Inner projections for two particles on a 3-sphere, with dipolar repulsion

Two spin-½ fermions on the surface of a 3-sphere in ℝ⁴ have H = −½(∇₁² + ∇₂²) + V, with V = 20/r³ along the chord r, for unit radius. E is the second level of symmetry ¹S, whose states are functions of r alone.

Bounds are rounded outwards (lower ones down, upper ones up). Gaps come from the printed numbers.

Write the state as f(r) times the free state with orbital momenta 0 and 0. On f, H = K + V, and means ⟨…⟩ have the weight r²(4 − r²)^(1/2) on [0, 2]. Here Krᵏ = ¼k(k + 4) rᵏ − k(k + 1) rᵏ⁻², so Kr = −2/r + (5/4)r, Kr² = −6 + 3r² and Kr³ = −12r + (21/4)r³. Its levels are 0, 3, 8, 15, 24, … ⟨Krᵏ⟩ = 0 and ⟨r⟩ = μ = (64/15)/π ≈ 1.358122 give ⟨r⁻¹⟩ = (5/8)μ, ⟨r²⟩ = 2, ⟨r³⟩ = (16/7)μ, ⟨r⁴⟩ = 5, ⟨r⁵⟩ = (128/21)μ, ⟨r⁶⟩ = 14, ⟨r⁷⟩ = (4096/231)μ, ⟨r⁸⟩ = 42 and ⟨r⁹⟩ = (163840/3003)μ.

Schwarz's inequality gives V ≥ |g⟩⟨g|/⟨g²/V⟩ for any g. Choosing g = (K − ε)f makes this weaker repulsion solvable: it lifts as many of K's levels above ε as the quadratic form G = ⟨fg⟩ + ⟨g²/V⟩ has negative directions. Try f = 1 − (1/2)r², with Kf = 3 − (3/2)r² and 1/V = r³/20:
⟨f²⟩ = ⟨1 − r² + (1/4)r⁴⟩ = 1 − 2 + 5/4 = 1/4
⟨r³f²⟩ = ⟨r³ − r⁵ + (1/4)r⁷⟩ = (16/7)μ − (128/21)μ + (1024/231)μ = (48/77)μ.
So G ≈ 0.042331(ε − 3)² − 0.25000(ε − 3), negative from 3.000 to 8.906. K's next level is 8, so this proves only E ≥ 8.

At ε = 12.01, two of three levels must be lifted:
f = 1 + 0.483r − 1.806r² + 0.677r³
g = −0.966/r − 1.174 − 13.32108r + 16.27206r² − 4.57652r³
⟨fg⟩ ≈ −0.7827
⟨g²/V⟩ ≈ 0.2629;
f = −0.01913 − 0.5041r + r² − 0.4045r³
g = 1.0082/r − 5.7702487 + 10.278116r − 9.01r² + 2.73442r³
⟨fg⟩ ≈ −0.055560
⟨g²/V⟩ ≈ 0.055500.
G ≈ [[−0.5198, 2.76×10⁻⁶], [2.76×10⁻⁶, −0.000060]] is negative definite, so E ≥ 12.01. Bazley's projection on 2, 3, 4, 8 and 16 of K's eigenfunctions gives 8.000, 12.109, 12.4161, 12.420605 and 12.420675476.

Building f from the first n of 1, r, r², …, with Rayleigh–Ritz in r, r², r³, …, encloses E. Gaps are relative to V's shift of this level, about 9.42.
n | lower | upper | gap | time
3 | 7.99 | 15.46 | 79% | 20 ms
4 | 12.01 | 12.61 | 6.4% | 20 ms
6 | 12.42061 | 12.42074 | 0.0014% | 30 ms
8 | 12.4206733 | 12.4206809 | 8.1×10⁻⁵% | 40 ms
12 | 12.420675477 | 12.420675498 | 2.2×10⁻⁷% | 70 ms
So 12.420675477 ≤ E ≤ 12.420675498.